Two-electron density-matrix bounds for BeCH₂ with Be–C at 1.9 Å, (4e, 6o)

The model geometry is Cs, with these bond lengths in Å: Be–C 1.58; each C–H 1.10. Angles: H1–C–H2 112°, H1–C–Be 119°. From there Be–C is set to 1.9 Å, the pieces moving rigidly. H is the Coulomb Hamiltonian of 4 electrons in the 6 natural orbitals of a ¹A′ CASSCF/def2-SVP solution, with 4 inner orbitals (3 a′, 1 a″) kept full. This finite model is defined by its integrals in double precision, and its lower bounds say nothing about the continuum.

Orbitals (Cs labels; main atomic weights; outer means beyond the valence shells):
1 (a′): σ(Be–C); C 2p 49%, C 2s 24%
2 (a′): nonbonding; C 2p 44%, Be 2s 36%
3 (a′): nonbonding; C 2p 52%, Be 2s 27%
4 (a′): σ*(Be–C); Be 2p 56%, Be 2s 15%, non-valence 11%
5 (a′): partly outer C p
6 (a″): mixed; H 1s 33%, C 2p 28%, non-valence 27%

The determinant Φ with occupations |220000⟩ lies at −53.4082 hartree. E is H's lowest singlet eigenvalue, in millihartree (mEh) from there, and −E will be called the correlation energy. How closely does each positivity condition bound E, and what does it forbid?

Energy bounds are rounded outwards (lower ones down, upper ones up). The gaps and percentages that follow come from the printed numbers, and are rounded down where marked ≥.

⟨H⟩ is linear in the one- and two-electron density matrices (the moments), so its minimum under conditions that every state obeys is a lower bound, here certified in interval arithmetic. The minimizing moments are called the optimum. With annihilators a, occupations n = a†a and their total N, ⟨B†B⟩ ≥ 0 for any linear combination B of monomials aa (D), a†a† (Q) or a†a (G). For aaa (T1) or a†aa (T2), the three-electron terms cancel in ⟨B†B + BB†⟩ ≥ 0. The moments are spin-invariant, and obey the sum rules ⟨X(N − 4)⟩ = ⟨XS_z⟩ = 0 for X = 1 or a†a. So the 4 electrons form 3 singlet and 3 triplet pairs, and the 8 holes 10 and 18. The 237 distinct moments fill blocks of these sizes.
operators | A′ | A″
D, Q, spin 0 | 16 | 5
D, Q, spin 1 | 10 | 5
G, spin 0 | 26 | 10
G, spin 1 | 26 | 10
T1, spin 1/2 | 45 | 25
T1, spin 3/2 | 10 | 10
T2, spin 1/2 | 140 | 76
T2, spin 3/2 | 55 | 35

H couples Φ by V = 130 mEh to a function with occupations |202000⟩ that lies Δ = 61 above it, so those two alone reach about Δ/2 − √(V² + Δ²/4) = −103. Full CI (65 ¹A′ functions) gives a state Ψ with the leading weights |220000⟩ 0.610, |202000⟩ 0.372, |020200⟩ 0.0047, |002200⟩ 0.0031, |110110⟩ 0.0024, |101110⟩ 0.0021 and occupations 1.971, 1.238, 0.757, 0.023, 0.006, 0.004. Ψ proves E ≤ −129.4869 and is numerically exact, so a lower bound's gap to that is its own slack. Among cheaper upper bounds, CISD (31 functions) gives −118.7 and CISDT (53 functions) gives −123.2.

In the ladder, Pauli caps each spin orbital at one electron. An eigenvalue is the least value of a condition's mean square over B with coefficients of norm 1, and the last column has those below −10⁻⁵ of the next two conditions, at each optimum.
conditions | E ≥ | gap | gap over −E | seconds | eigenvalues
D | −560 | 430.5131 | 332% | 0.02 | Q −1.0, G −2.0
D+Pauli | −560 | 430.5131 | 332% | 0.02 | Q −1.0, G −2.0
DQ | −257.2 | 127.7131 | 99% | 0.02 | G −0.49, T1 −0.27
DG | −135.20 | 5.7131 | 4.4% | 0.04 | Q −0.073, T1 −0.076
DQG | −132.05 | 2.5631 | 2.0% | 0.05 | T1 −0.0040, T2 −0.0073
DQG+T1 | −130.882 | 1.3951 | 1.1% | 0.09 | T2 −0.0037
DQG+T2 | −129.5547 | 0.0678 | 0.052% | 0.4 | –
DQG+T1+T2 | −129.5546 | 0.0677 | 0.052% | 0.5 | –

The D+Pauli optimum violates Q, for example on orbital 1 [σ(Be–C)]. For B = a†₁↑a†₁↓, B†B = (1−n₁↑)(1−n₁↓) = 1 − n₁↑ − n₁↓ + n₁↑n₁↓ has the mean 0.011 in Ψ, but −0.527 in that optimum. In all, Q closes 70% of the D+Pauli gap. Imposing this inequality alone gives E ≥ −506, or 18% of the gain from Q.

The DQ optimum violates G, for example on orbitals 1 [σ(Be–C)], 2, 3 [nonbonding] and 4 [σ*(Be–C)]. Take B₁ = a†₃↓a₂↓, B₂ = a†₂↑a₃↑ and B₃ = a†₁↑a₄↑.
rounded mean of | Ψ | DQ
B₁†B₁ = n₂↓(1−n₃↓) = n₂↓ − n₂↓n₃↓ | 0.618 | 0.545
B₂†B₂ = (1−n₂↑)n₃↑ = n₃↑ − n₂↑n₃↑ | 0.378 | 0.430
B₃†B₃ = (1−n₁↑)n₄↑ = n₄↑ − n₁↑n₄↑ | 0.011 | 0.080
B₁†B₂ = a†₂↓a₃↓a†₂↑a₃↑ = a†₂↑a†₂↓a₃↓a₃↑ | −0.481 | −0.476
B₁†B₃ = a†₂↓a₃↓a†₁↑a₄↑ = −a†₁↑a†₂↓a₄↑a₃↓ | 0.012 | 0.154
B₂†B₃ = a†₃↑a₂↑a†₁↑a₄↑ = −a†₁↑a†₃↑a₄↑a₂↑ | −0.009 | 0.106
For B = B₁ + B₂ − B₃, the last column gives ⟨B†B⟩ = 0.545 + 0.430 + 0.080 − 2×0.476 − 2×0.154 − 2×0.106 = −0.417, against 0.039 in Ψ. In all, G closes 98% of the DQ gap. Imposing this 3×3 block alone gives E ≥ −231.6, or 20% of the gain from G. All of G on these 4 orbitals gives E ≥ −179.1, or 62% of that gain.

The DG optimum violates Q, for example on orbitals 1 [σ(Be–C)] and 2, 3 [nonbonding]. Take B₁ = a†₃↑a†₃↓, B₂ = a†₂↑a†₂↓ and B₃ = a†₁↑a†₁↓.
rounded mean of | Ψ | DG
B₁†B₁ = (1−n₃↑)(1−n₃↓) = 1 − n₃↑ − n₃↓ + n₃↑n₃↓ | 0.619 | 0.619
B₂†B₂ = (1−n₂↑)(1−n₂↓) = 1 − n₂↑ − n₂↓ + n₂↑n₂↓ | 0.379 | 0.376
B₃†B₃ = (1−n₁↑)(1−n₁↓) = 1 − n₁↑ − n₁↓ + n₁↑n₁↓ | 0.011 | 0.014
B₁†B₂ = a₃↓a₃↑a†₂↑a†₂↓ = a†₂↑a†₂↓a₃↓a₃↑ | −0.481 | −0.477
B₁†B₃ = a₃↓a₃↑a†₁↑a†₁↓ = a†₁↑a†₁↓a₃↓a₃↑ | −0.004 | −0.063
B₂†B₃ = a₂↓a₂↑a†₁↑a†₁↓ = a†₁↑a†₁↓a₂↓a₂↑ | 0.003 | −0.049
For B = B₁ + B₂ + B₃, the last column gives ⟨B†B⟩ = 0.619 + 0.376 + 0.014 − 2×0.477 − 2×0.063 − 2×0.049 = −0.169, against 0.045 in Ψ. In all, Q closes 55% of the DG gap. Imposing this 3×3 block alone gives E ≥ −133.64, or 50% of the gain from Q. All of Q on these 3 orbitals gives E ≥ −132.67, or 80% of that gain.

The DQG optimum violates T1, for example on orbitals 1 [σ(Be–C)], 2, 3 [nonbonding] and 4 [σ*(Be–C)]. Take B₁ = a₄↑a₃↓a₂↑, B₂ = a₄↑a₃↑a₂↓ and B₃ = a₄↑a₂↓a₁↑ (braces are anticommutators).
rounded mean of | Ψ | DQG
{B₁†, B₁} = n₂↑n₃↓n₄↑ + (1−n₂↑)(1−n₃↓)(1−n₄↑) = 1 − n₂↑ − n₃↓ − n₄↑ + n₂↑n₃↓ + n₂↑n₄↑ + n₃↓n₄↑ | 0.00221 | 0.00299
{B₂†, B₂} = n₂↓n₃↑n₄↑ + (1−n₂↓)(1−n₃↑)(1−n₄↑) | 0.00204 | 0.00299
{B₃†, B₃} = n₁↑n₂↓n₄↑ + (1−n₁↑)(1−n₂↓)(1−n₄↑) | 0.00199 | 0.00255
{B₁†, B₂} = [n₄↑ + (1−n₄↑)]a†₂↑a†₃↓a₃↑a₂↓ = a†₂↑a†₃↓a₃↑a₂↓ | −0.00018 | −0.00106
{B₁†, B₃} = [n₄↑ + (1−n₄↑)]a†₂↑a†₃↓a₂↓a₁↑ = a†₂↑a†₃↓a₂↓a₁↑ | −0.00036 | −0.00234
{B₂†, B₃} = −[n₂↓n₄↑ − (1−n₂↓)(1−n₄↑)]a†₃↑a₁↑ = (1 − n₂↓ − n₄↑)a†₃↑a₁↑ | 0.00047 | 0.00262
For B = B₁ − B₂ + 2B₃, the last column gives ⟨B†B + BB†⟩ = 0.00299 + 0.00299 + 4×0.00255 + 2×0.00106 − 4×0.00234 − 4×0.00262 = −0.00154, against 0.00925 in Ψ. In all, T1 closes 46% of the DQG gap. Imposing this 3×3 block alone gains next to nothing. All of T1 on these 4 orbitals gives E ≥ −131.83, or 19% of the gain from T1.

The DQG optimum violates T2, for example on orbitals 1 [σ(Be–C)] and 2, 3 [nonbonding]. Take B₁ = a†₂↓a₃↑a₂↑ and B₂ = a†₂↓a₂↑a₁↑.
rounded mean of | Ψ | DQG
{B₁†, B₁} = n₂↑(1−n₂↓)n₃↑ + (1−n₂↑)n₂↓(1−n₃↑) = n₂↓ − n₂↑n₂↓ + n₂↑n₃↑ − n₂↓n₃↑ | 0.0023 | 0.0014
{B₂†, B₂} = n₁↑n₂↑(1−n₂↓) + (1−n₁↑)(1−n₂↑)n₂↓ | 0.0013 | 0.0013
{B₁†, B₂} = −[n₂↑(1−n₂↓) − (1−n₂↑)n₂↓]a†₃↑a₁↑ = −(n₂↑ − n₂↓)a†₃↑a₁↑ | −0.0004 | −0.0023
In the last column the cross term's size exceeds the Cauchy–Schwarz limit √(0.0014×0.0013) = 0.0013. For B = B₁ + B₂, ⟨B†B + BB†⟩ = 0.0014 + 0.0013 − 2×0.0023 = −0.0019, against 0.0028 in Ψ. In all, T2 closes 97% of the DQG gap. Imposing this 2×2 block alone gives E ≥ −132.02, or 1.2% of the gain from T2. All of T2 on these 3 orbitals gives E ≥ −131.91, or 5.6% of that gain.

The DQG+T1 optimum violates T2, for example on orbitals 1 [σ(Be–C)], 2 [nonbonding] and 4 [σ*(Be–C)]. Take B₁ = a†₁↓a₄↑a₂↑, B₂ = a†₄↓a₄↑a₁↑ and B₃ = a†₂↓a₂↑a₁↑.
rounded mean of | Ψ | DQG+T1
{B₁†, B₁} = (1−n₁↓)n₂↑n₄↑ + n₁↓(1−n₂↑)(1−n₄↑) = n₁↓ − n₁↓n₂↑ − n₁↓n₄↑ + n₂↑n₄↑ | 0.37717 | 0.37463
{B₂†, B₂} = n₁↑n₄↑(1−n₄↓) + (1−n₁↑)(1−n₄↑)n₄↓ | 0.00110 | 0.00107
{B₃†, B₃} = n₁↑n₂↑(1−n₂↓) + (1−n₁↑)(1−n₂↑)n₂↓ | 0.00128 | 0.00031
{B₁†, B₂} = −[n₄↑ + (1−n₄↑)]a†₂↑a†₄↓a₁↓a₁↑ = −a†₂↑a†₄↓a₁↓a₁↑ | −0.01130 | −0.01177
{B₁†, B₃} = −[n₂↑ + (1−n₂↑)]a†₂↓a†₄↑a₁↓a₁↑ = −a†₂↓a†₄↑a₁↓a₁↑ | 0.01130 | 0.01177
{B₂†, B₃} = [n₁↑ + (1−n₁↑)]a†₂↓a†₄↑a₄↓a₂↑ = a†₂↓a†₄↑a₄↓a₂↑ | 0.00010 | 0.00046
For B = B₁ + 8B₂ − 13B₃, the last column gives ⟨B†B + BB†⟩ = 0.37463 + 64×0.00107 + 169×0.00031 − 16×0.01177 − 26×0.01177 − 208×0.00046 = −0.09452, against 0.16849 in Ψ. In all, T2 closes 95% of the DQG+T1 gap. Imposing this 3×3 block alone gives E ≥ −130.860, or 1.7% of the gain from T2. All of T2 on these 3 orbitals gives E ≥ −130.841, or 3.1% of that gain.

The optima's moments, here and above, are uncertified. In this selection, n with no arrow counts both spins.
rounded mean of | Ψ | DQG+T1+T2 | DQG+T1 | DQG | DQ
n₁ | 1.971 | 1.971 | 1.969 | 1.968 | 1.817
n₂ | 1.238 | 1.238 | 1.243 | 1.244 | 1.108
n₃ | 0.757 | 0.757 | 0.753 | 0.749 | 0.880
n₄ | 0.023 | 0.023 | 0.024 | 0.026 | 0.159
n₅ | 0.006 | 0.007 | 0.007 | 0.008 | 0.029
n₆ | 0.004 | 0.004 | 0.005 | 0.004 | 0.006
a†₃↑a†₃↓a₂↓a₂↑ | −0.481 | −0.481 | −0.480 | −0.480 | −0.476
a†₄↑a†₄↓a₁↓a₁↑ | −0.088 | −0.088 | −0.089 | −0.088 | −0.222
a†₆↑a†₆↓a₁↓a₁↑ | −0.043 | −0.043 | −0.046 | −0.046 | −0.063

So −129.5546 ≤ E ≤ −129.4869. CISD provably holds at least 118.7/132.05 ≥ 89.8% of the correlation energy by DQG, and 118.7/129.5546 ≥ 91.6% by DQG+T1+T2.